A one-dimensional cluster ABCD with contact forces

The real line holds one particle A of mass 1, one particle B of mass 1, one particle C of mass 9 and one particle D of mass 1. H = Σpᵢ²/2mᵢ + Σgᵢⱼδ(xᵢ − xⱼ) over six pairs (ħ = 1), where g(AB) = −2, g(AC) = −1, g(AD) = 1, g(BC) = −4, g(BD) = 2 and g(CD) = −2. Is ABCD stable, and where is the bottom E of its spectrum?

Decimal bounds are rounded outwards (lower ones down, upper ones up). Percentages come from the printed bounds.

A pair of reduced mass μ has the cusp exp(−κ|x|), with κ = −μg: κ(AB) = 2 × 1/2 = 1, κ(AC) = 1 × 9/10 = 9/10, κ(AD) = −1 × 1/2 = −1/2, κ(BC) = 4 × 9/10 = 18/5, κ(BD) = −2 × 1/2 = −1 and κ(CD) = 2 × 9/10 = 9/5. So AB is bound at −½ × 1 × 2 = −1, AC is bound at −½ × 9/10 × 1 = −9/20, BC is bound at −½ × 18/5 × 4 = −36/5 and CD is bound at −½ × 9/5 × 2 = −9/5.

Hall–Post: the internal kinetic energy is the sum of the pairs' relative ones with weights (mᵢ + mⱼ)/12, and each weight divides that pair's energy. Dropping the AD and BD repulsion leaves E ≥ −1/(1/6) − (9/20)/(5/6) − (36/5)/(5/6) − (9/5)/(5/6) = −867/50 = −17.3400.

Barta: E is at least the least Hψ/ψ of any positive ψ. The product ψ of the six cusps cancels every δ, and decays in each gap at the rate a = Σκ of the pairs spanning it. With vᵢ = −∂ᵢ ln ψ/mᵢ, the twelve orderings up to reflection have
ordering | a | v | Hψ/ψ = −Σ½mv² | probability, rounded to sum to 1
ABCD | 7/5, 3, 3/10 | −7/5, −8/5, 3/10, 3/10 | −271/100 | 0.3387
ABDC | 7/5, 3, 63/10 | −7/5, −8/5, −33/10, 7/10 | −991/100 | 0.0161
ACBD | 7/5, 59/10, 3/10 | −7/5, −1/2, 28/5, 3/10 | −1783/100 | 0.1722
ACDB | 7/5, 59/10, 18/5 | −7/5, −1/2, 23/10, 18/5 | −1123/100 | 0.0143
ADBC | 7/5, 27/10, 63/10 | −7/5, −13/10, −18/5, 7/10 | −1051/100 | 0.0179
ADCB | 7/5, 27/10, 18/5 | −7/5, −13/10, −1/10, 18/5 | −167/20 | 0.0314
BACD | 18/5, 3, 3/10 | −18/5, 3/5, 3/10, 3/10 | −711/100 | 0.1317
BADC | 18/5, 3, 63/10 | −18/5, 3/5, −33/10, 7/10 | −1431/100 | 0.0063
BCAD | 18/5, 27/10, 3/10 | −18/5, 1/10, 12/5, 3/10 | −189/20 | 0.1463
BDAC | 18/5, 59/10, 63/10 | −18/5, −23/10, −2/5, 7/10 | −1141/100 | 0.0032
CABD | 63/10, 59/10, 3/10 | −7/10, 2/5, 28/5, 3/10 | −1801/100 | 0.0383
CBAD | 63/10, 27/10, 3/10 | −7/10, 18/5, 12/5, 3/10 | −1161/100 | 0.0836
The least value, in CABD, proves E ≥ −1801/100 = −18.0100. The probabilities go as 1/Πa, and averaging with their unrounded values gives E ≤ −8.8646.

The v need not be a gradient. Squaring ∂ᵢ + mᵢvᵢ proves E ≥ −max Σ½mv² whenever the separation speeds of two neighbours, before and after their exchange, add up to at least −2g: 4 for AB, 2 for AC, −2 for AD, 8 for BC, −4 for BD and 4 for CD. The optimum rounds to this, with v reversed and negated in mirror images.
ordering | v | Σ½mv²
ABCD | −2.71, −3.09, 0.61, 0.32 | 10.17175
ABDC | −1.65, −0.76, −3.62, 0.67 | 10.2223
ACBD | −1.86, −0.25, 4.05, 0.04 | 10.2131
ACDB | −1.83, −0.41, 2.78, 2.79 | 10.18715
ADBC | −2.25, −1.64, −2.78, 0.74 | 10.20445
ADCB | −0.9, −1.06, −0.25, 4.23 | 10.1945
BACD | −4.31, 0.07, 0.44, 0.32 | 10.2129
BADC | −1.92, 1.19, −3.63, 0.49 | 10.22015
BCAD | −4.05, 0.24, 1.87, 0.03 | 10.20935
BDAC | −3.02, −2.76, 0.06, 0.64 | 10.214
CABD | −0.47, −0.08, 4.29, 0.03 | 10.19975
CBAD | −0.65, 3.06, 2.69, 0.08 | 10.2043
In ACBD, for instance, AC has 1.61 + 0.39 = 2 with CABD, CB has 4.3 + 3.7 = 8 with ABCD and BD has −4.01 + 0.01 = −4 with ACDB. Hence E ≥ −10.2223.

For an upper bound, let the rate in a gap depend freely on the two groups that it separates: a = 2.1 for A–BCD, 4.3 for B–ACD, 4.9 for C–ABD, 0.01 for D–ABC, 4.9 for AB–CD, 4.3 for AC–BD and 2.1 for AD–BC.
ordering | probability | v | Σ½mv² | contacts Σga
ABCD | 0.1897 | −2.1, −2.8, 163/300, 0.01 | 7.454 | −4.2 − 19.6 − 0.02 = −23.82
ABDC | 0.0004 | −2.1, −2.8, 0, 49/90 | 7.459 | −4.2 + 9.8 − 9.8 = −4.2
ACBD | 0.2161 | −2.1, −11/45, 4.29, 0.01 | 11.68 | −2.1 − 17.2 + 0.02 = −19.28
ACDB | 0.0005 | −2.1, −11/45, 0, 4.3 | 11.72 | −2.1 − 8.6 + 8.6 = −2.1
ADBC | 0.0009 | −2.1, 0, −2.8, 49/90 | 7.459 | 2.1 + 4.2 − 19.6 = −13.3
ADCB | 0.0010 | −2.1, 0, −11/45, 4.3 | 11.72 | 2.1 − 4.2 − 17.2 = −19.3
BACD | 0.0926 | −4.3, −0.6, 163/300, 0.01 | 10.75 | −8.6 − 4.9 − 0.02 = −13.52
BADC | 0.0002 | −4.3, −0.6, 0, 49/90 | 10.76 | −8.6 + 4.9 − 9.8 = −13.5
BCAD | 0.2161 | −4.3, 11/45, 2.09, 0.01 | 11.70 | −17.2 − 2.1 + 0.01 = −19.29
BDAC | 0.0002 | −4.3, 0, −0.6, 49/90 | 10.76 | 8.6 + 4.3 − 4.9 = 8
CABD | 0.0926 | −49/90, 0.6, 4.29, 0.01 | 10.72 | −4.9 − 8.6 + 0.02 = −13.48
CBAD | 0.1897 | −49/90, 2.8, 2.09, 0.01 | 7.438 | −19.6 − 4.2 + 0.01 = −23.79
The unrounded entries give E ≤ −10.0049, and sums of 3, 8 and 24 such functions give −10.0282, −10.0544 and −10.0696 (1.2 s).

Against E ≤ −10.0696, relative gaps are 72% for Hall–Post, 79% for Barta and 1.3% for the unrounded v, whose bound is −10.2028 (30 ms). Dropping the AD repulsion lowers that to −10.415. Dropping the BD repulsion lowers that to −11.210.

The same bound on the fragments gives thresholds of at least −10.1869 for D + ABC, at least −7.4758 for A + BCD, −36/5 for AD + BC, −14/5 for AB + CD, at least −1.8690 for B + ACD, at least −1.0001 for C + ABD and −9/20 for AC + BD. The upper bound is not below the value for D + ABC, so stability is left open.